Completing the square for a linear rotor in an axial field

(a) A linear rotor has H = L² + V with V = cos θ + cos²θ, in units of its rotational constant. E₀ is its lowest energy. Bound E₀ from below by factorizing H, and from above by a trial state.
(b) As in (a), with V = cos θ + 2 cos²θ.

Bounds are rounded outwards (lower ones down, upper ones up). Gaps, and the percentages by which bounds miss, come from the rounded numbers as printed.

(a) The ground state has no node, so work among functions of θ alone. Here ∇²ψ = ψ″ + ψ′ cot θ, with weight sin θ. With c = cos θ ∈ [−1, 1], V = c² + c.

For real W(θ), integrating ‖ψ′ + Wψ‖² by parts gives H = A†A + U, with A = d/dθ + W and U = V + div W − W², where div W = W′ + W cot θ. As A†A ≥ 0, E₀ ≥ inf U, and a number lies under U if the difference can be written with no negative term.

With W = a sin θ, U = (a² + 1)c² + (2a + 1)c − a², and inf U is largest near a = −0.250. For W = −(1/4) sin θ,
  div W = −c/2 and W² = 1/16 − c²/16
  U = 17c²/16 + c/2 − 1/16
  U + 1/8 = 17c²/16 + c/2 + 1/16 = (17/16)(c + 4/17)² + 1/272 ≥ 0
so E₀ ≥ −1/8 = −0.125.

With W = (bc + a) sin θ, U = b²c⁴ + 2abc³ + (a² − b² + 3b + 1)c² + (−2ab + 2a + 1)c − a² − b, and inf U is largest near a = −0.389 and b = −0.310. For W = (−8c/25 − 2/5) sin θ,
  div W = −24c²/25 − 4c/5 + 8/25 and W² = −64c⁴/625 − 32c³/125 − 36c²/625 + 32c/125 + 4/25
  U = 64c⁴/625 + 32c³/125 + 61c²/625 − 7c/125 + 4/25
  U − 139/900 = (c − 1/6)²[(c + 1)(64c/625 + 352/1875) + 7/1875] + (4/16875)(1 − c) ≥ 0
so E₀ ≥ 139/900 > 0.1544.

Upper bound. The mean energy of any trial state is at least E₀. Take ψ = 1 − 2c/5, so that ψ′ = (2/5) sin θ. Averaging over the normalized measure, ⟨cⁿ⁺²⟩/⟨cⁿ⟩ = (n + 1)/(n + 3) and odd moments vanish, so ⟨c²⟩ = 1/3 and ⟨c⁴⟩ = 1/5. Then
  norm = ⟨4c²/25 − 4c/5 + 1⟩ = 4/75 + 1 = 79/75
  kinetic = ⟨−4c²/25 + 4/25⟩ = −4/75 + 4/25 = 8/75
  potential = ⟨4c⁴/25 − 16c³/25 + c²/5 + c⟩ = 4/125 + 1/15 = 37/375
and E₀ ≤ (8/75 + 37/375)/(79/75) = 77/395 < 0.1950.

A more flexible state does better. Take ψ = 1 − 2c/5 − c²/10, so that ψ′ = (c/5 + 2/5) sin θ. With ⟨c⁶⟩ = 1/7 as well,
  norm = ⟨c⁴/100 + 2c³/25 − c²/25 − 4c/5 + 1⟩ = 1/500 − 1/75 + 1 = 1483/1500
  kinetic = ⟨−c⁴/25 − 4c³/25 − 3c²/25 + 4c/25 + 4/25⟩ = −1/125 − 1/25 + 4/25 = 14/125
  potential = ⟨c⁶/100 + 9c⁵/100 + c⁴/25 − 21c³/25 + c²/5 + c⟩ = 1/700 + 1/125 + 1/15 = 799/10500
and E₀ ≤ (14/125 + 799/10500)/(1483/1500) = 1975/10381 < 0.1903.

So 0.1544 ≤ E₀ ≤ 0.1903, a gap of 8.2% of the zero-point energy (0.440). Numerically (uncertified) E₀ ≈ 0.18968. On the same scale the lower bounds −0.1250 and 0.1544 miss it by 72% and 8.0%, and the upper bounds 0.1950 and 0.1903 by 1.2% and 0.14%. In the numerical state, and for the last W, ⟨A†A⟩ makes up 2% of E₀ − 139/900 and ⟨U − 139/900⟩ the other 98%.

(b) With c = cos θ ∈ [−1, 1], V = 2c² + c.

With W = ac sin θ, U = a²c⁴ + (−a² + 3a + 2)c² + c − a, and inf U is largest near a = −0.339. For W = −(c/3) sin θ,
  div W = 1/3 − c² and W² = c²/9 − c⁴/9
  U = c⁴/9 + 8c²/9 + c + 1/3
  U − 1/20 = c⁴/9 + 8c²/9 + c + 17/60 = (15/17)(c + 17/30)² + c⁴/9 + c²/153 ≥ 0
so E₀ ≥ 1/20 = 0.05.

With W = (bc + a) sin θ, U = b²c⁴ + 2abc³ + (a² − b² + 3b + 2)c² + (−2ab + 2a + 1)c − a² − b, and inf U is largest near a = −0.335 and b = −0.588. For W = (−7c/12 − 1/3) sin θ,
  div W = −7c²/4 − 2c/3 + 7/12 and W² = −49c⁴/144 − 7c³/18 + 11c²/48 + 7c/18 + 1/9
  U = 49c⁴/144 + 7c³/18 + c²/48 − c/18 + 17/36
  U − 23/50 = (49/144)(c² + 4c/7 − 1/6)² + (5/216)(c + 1/5)² + 239/129600 ≥ 0
so E₀ ≥ 23/50 = 0.46.

Upper bound. Take ψ = 1 − c/2, so that ψ′ = (1/2) sin θ. Averaging over the normalized measure, ⟨cⁿ⁺²⟩/⟨cⁿ⟩ = (n + 1)/(n + 3) and odd moments vanish, so ⟨c²⟩ = 1/3 and ⟨c⁴⟩ = 1/5. Then
  norm = ⟨c²/4 − c + 1⟩ = 1/12 + 1 = 13/12
  kinetic = ⟨−c²/4 + 1/4⟩ = −1/12 + 1/4 = 1/6
  potential = ⟨c⁴/2 − 7c³/4 + c² + c⟩ = 1/10 + 1/3 = 13/30
and E₀ ≤ (1/6 + 13/30)/(13/12) = 36/65 < 0.554.

A more flexible state does better. Take ψ = 1 − c/3 − c²/4, so that ψ′ = (c/2 + 1/3) sin θ. With ⟨c⁶⟩ = 1/7 as well,
  norm = ⟨c⁴/16 + c³/6 − 7c²/18 − 2c/3 + 1⟩ = 1/80 − 7/54 + 1 = 1907/2160
  kinetic = ⟨−c⁴/4 − c³/3 + 5c²/36 + c/3 + 1/9⟩ = −1/20 + 5/108 + 1/9 = 29/270
  potential = ⟨c⁶/8 + 19c⁵/48 − 11c⁴/18 − 31c³/18 + 4c²/3 + c⟩ = 1/56 − 11/90 + 4/9 = 857/2520
and E₀ ≤ (29/270 + 857/2520)/(1907/2160) = 6766/13349 < 0.507.

So 0.460 ≤ E₀ ≤ 0.507, a gap of 7.5% of the zero-point energy (0.630). Numerically (uncertified) E₀ ≈ 0.5047. On the same scale the lower bounds 0.050 and 0.460 miss it by 72% and 7.1%, and the upper bounds 0.554 and 0.507 by 7.8% and 0.37%. In the numerical state, and for the last W, ⟨A†A⟩ makes up 5% of E₀ − 23/50 and ⟨U − 23/50⟩ the other 95%.